Energy bounds for the spin-½ Heisenberg chain with bonds from the substitution A → AB, B → BABB

An infinite chain has spins Sₙ of length ½ (ħ = 1). A bond of type A adds 0.75 Sₙ·Sₙ₊₁ to H, and one of type B adds Sₙ·Sₙ₊₁. The letters are those of the infinite word that A → AB, B → BABB generates. Bound the ground-state energy per site, e.

Bounds are rounded outwards (lower ones down, upper ones up). Gaps come from the printed bounds.

The word begins ABBABBBABBABBABBBABBBABB. The letter counts transform by [[1, 1], [1, 3]], with leading eigenvalue 2 + √2, so A and B have frequencies (2 − √2)/2 and √2/2. Counting longer words in the substituted ones gives theirs likewise. Share each term equally among the windows of three spins that hold it. H is the sum of the windows' operators, so e is at least the mean of their lowest levels.

bonds | frequency | operator | lowest level
AB | (2 − √2)/2 | 0.375 S₁·S₂ + 0.5 S₂·S₃ | −(7 + 2√13)/32 ≈ −0.4441
BA | (2 − √2)/2 | 0.5 S₁·S₂ + 0.375 S₂·S₃ | −(7 + 2√13)/32 ≈ −0.4441
BB | −1 + √2 | 0.5 S₁·S₂ + 0.5 S₂·S₃ | −0.5

So e ≥ −0.4673.

On five spins equal shares give −0.4499. Shares may depend on the word, if they still add up along the chain. These optimized and rounded ones do better:

bonds | frequency | operator | lowest level
ABBA | 3 − 2√2 | 0.3 S₁·S₂ + 0.8 S₂·S₃ + 0.8 S₃·S₄ + 0.3 S₄·S₅ | −1.0309
ABBB | (−4 + 3√2)/2 | 0.3 S₁·S₂ + 0.6 S₂·S₃ + 0.45 S₃·S₄ + 0.25 S₄·S₅ | −0.7514
BABB | (2 − √2)/2 | 0.05 S₁·S₂ + 0.1 S₂·S₃ + 0.1 S₃·S₄ + 0.05 S₄·S₅ | −(2 + √13)/40 ≈ −0.1401
BBAB | (2 − √2)/2 | 0.05 S₁·S₂ + 0.1 S₂·S₃ + 0.05 S₃·S₄ + 0.05 S₄·S₅ | −0.1230
BBBA | (−4 + 3√2)/2 | 0.25 S₁·S₂ + 0.45 S₂·S₃ + 0.6 S₃·S₄ + 0.3 S₄·S₅ | −0.7514

So e ≥ −0.4363.

From above, cut the chain into blocks in symmetrized ground states, so that cut bonds average to zero. For example, open blocks have ground energies −0.563 for A, −0.750 for B, −1.448 for ABB, −1.563 for BAB and −1.616 for BBB. Optimized cuts give e ≤ −0.358 for blocks of up to 2 spins, −0.384 for 4, −0.397 for 6, −0.400 for 8, −0.405 for 10, −0.405 for 12 and −0.407 for 14. With up to six, the main blocks are BBABB (52% of the spins) and BBB (48%). After 5 substitutions A and B become blocks of 232 and 560 spins that tile the chain with the frequencies of A and B. On them, matrix-product states of bond dimension 16 have energies of at most −96.16 and −232.42, so the mean energy over the mean length gives e ≤ −0.4149.

In the optimized lower bounds below, each window may pass to the next any operator on their common spins, which can beat the shares printed above. A gap is the distance to −0.4149, as a fraction of |e| ≈ 0.4149.

spins | words | equal shares | gap | optimized | gap | time
3 | 3 | −0.4673 | 13% | −0.4673 | 13% | 0.07 s
4 | 4 | −0.501 | 21% | −0.465 | 12% | 0.1 s
5 | 5 | −0.4499 | 8.4% | −0.435 | 4.8% | 0.2 s
6 | 6 | −0.464 | 12% | −0.435 | 4.8% | 0.4 s
7 | 7 | −0.442 | 6.5% | −0.426 | 2.7% | 0.9 s
8 | 9 | −0.449 | 8.2% | −0.4250 | 2.4% | 3 s

Hence −0.4250 ≤ e ≤ −0.4149. The lower bound comes from the optimized windows of eight spins in this table, by a separate certificate that is not printed.